A moment bootstrap for the infinite-U Hubbard model on a chain with 8-rings and four sites per cell at n = 7/8

Spin-½ electrons move on an infinite one-dimensional lattice with sites A, B, C and D in each cell, and the operators c are projected so that no site is doubly occupied. Each cell's bonds, with the far end's cell offset in brackets, are of three types:
  α: A–D, B–C
  β: B–D
  γ: A–A(1), C–C(1)
Coordination numbers are 3 for A and C, and 2 for B and D.

  H = −Σ_bonds t T_ij,

with T_ij = Σ_σ (c†_iσ c_jσ + h.c.) and n_i = n_i↑ + n_i↓. Here t = 1. There are n = 7/8 electrons per site, or 7/2 per cell, and e is the ground-state energy per site. Which families of operators raise the lower bound on e most?

Bounds on e are rounded outwards (lower ones down, upper ones up). Gaps and percentages come from the rounded bounds.

For any operators O_a, the matrix ⟨O_a† O_b⟩ is positive semidefinite. The expectation values (moments) of a ground state averaged over the symmetries of H obey this. So the least energy of all symmetric moments that do, and that have the given density, is a lower bound, which a sum of squares certifies. Sites are named by position, so B1 is site B of cell 1. The equations of motion
  [c↑(A1), H] = −[c↑(A0) + c↑(D1) + c↑(A2)] + 0.5 n(A1) [c↑(A0) + c↑(D1) + c↑(A2)] − (S(A1)·σ [c(A0) + c(D1) + c(A2)])↑,
  [c↑(B0), H] = −[c↑(C0) + c↑(D0)] + 0.5 n(B0) [c↑(C0) + c↑(D0)] − (S(B0)·σ [c(C0) + c(D0)])↑
suggest which O to try, with S_i the spin at i and σ the Pauli matrices.

Positive density matrices on single bonds, kept throughout, give e ≥ −0.32726. At that optimum the amplitudes g = ⟨c†_i↑ c_j↑⟩ around site A have Σg² = 0.056² + 2 × 0.090² ≈ 0.019, within Pauli's limit ⟨n↑⟩(1 − ⟨n↑⟩) = 0.410 × 0.590 ≈ 0.242. Operators are taken from windows: those of radius 0 to 4, counted in bonds, around the sites A0 A1 hold 2, 6, 12, 20 and 28 sites. Taking as O every c_i and c†_i in the largest window gains nothing at this precision. That optimum has Σg² = 0.056² + 2 × 0.090² ≈ 0.019. The site is empty, spin up or spin down with probabilities 0.181, 0.4095 and 0.4095, and Cauchy–Schwarz limits Σg² to 0.181 × 0.4095 ≈ 0.074.

Upper bounds come from trial states. Uncorrelated sites, filled at random, have energy 0. A Fermi sea with one fixed spin direction on each site (a net spin of 0.44 per site) gives e ≤ −0.29168. Matrix-product states of bond dimension 16, 40 and 100 give e ≤ −0.29081, −0.29332 and −0.29624. A gap is the distance from a lower bound to −0.29624, relative to the energy 0.29624 gained over the uncorrelated sites.

Each round now tries every remaining family and keeps the best. One-site operators fill the window of radius 3, and the others that of radius 2, which has 11 bonds. Here a pair i, j is a bond; a triple i, j, k is any three connected sites; l is two bonds from i; ñ_i = n_i − 2/3. Adjoints and all spin components are included. The 4-site ρ is the density matrix of the sites A0 B0 D0 A1. A ground state also has ⟨[H, O]⟩ = 0, which is tried for number-conserving O of low degree whose equation needs no new moments. Each entry is the rise of the rounded lower bound, in percent of the distance 0.03102 from −0.32726 to the upper bound, and 0 stands for anything under 0.05.
family | new moments at first | round 1 | round 2
{n_i, S_i, c†_i c_j} | 212 | 23.0 | kept
c_i c_j | 36 | 0 | 1.7
ñ_i c_j | 158 | 0 | 1.7
S_i c_j | 213 | 0 | 0
S_i S_j | 51 | 0 | 0
c†_i c_j c_k | 1197 | 0 | 0
c_i c_j c_k | 183 | 0 | 0
S_i c_l | 322 | 0 | 0
4-site ρ | 92 | 0 | 5.8
⟨[H, O]⟩ = 0 | 0 | no equations | 0
Once {n_i, S_i, c†_i c_j} is in, the gain from 4-site ρ grows from 0% to 5.8%. Once {n_i, S_i, c†_i c_j} is in, the gain from ñ_i c_j grows from 0% to 1.7%.

In the ladder each row adds to those above it. The last columns are some uncertified means at one optimum. Sums and limits use their unrounded values.
added | moments | largest matrix | seconds for this solve alone | lower bound | gap | T_ij on β | T_ij on γ | S_i·S_j on α | S_i·S_j on β | S_i·S_j on γ | Σg² | its Cauchy–Schwarz limit
bonds only | 11 | 2 | <0.1 | −0.32726 | 10% | 0.138 | 0.362 | −0.285 | −0.328 | −0.243 | 0.019 | 0.074
c_i | 55 | 28 | <0.1 | −0.32726 | 10% | 0.138 | 0.362 | −0.219 | −0.252 | −0.186 | 0.019 | 0.074
{n_i, S_i, c†_i c_j} | 267 | 43 | 0.1 | −0.32011 | 8.1% | 0.144 | 0.342 | −0.047 | −0.084 | −0.042 | 0.018 | 0.073
4-site ρ | 333 | 43 | 0.2 | −0.31830 | 7.4% | 0.142 | 0.342 | −0.048 | −0.066 | −0.046 | 0.018 | 0.073

From the bound −0.31830 after round 2, leaving out {n_i, S_i, c†_i c_j} costs 0.00896; 4-site ρ costs 0.00181; c_i costs next to nothing.

The gap 0.02206 of the best bound splits among the terms of H by the difference of their uncertified means:
term | coefficient per site | mean in the bound | in the best trial state | part of the gap
T_ij on α bonds | −0.5 | 0.2235 | 0.2149 | 0.004
T_ij on β bonds | −0.25 | 0.1417 | 0.1304 | 0.003
T_ij on γ bonds | −0.5 | 0.3423 | 0.3124 | 0.015

Result: −0.31830 ≤ e ≤ −0.29624, a gap of 7.4%. The best mean-field energy found, −0.29168, is too high by 0.00456 to 0.02662.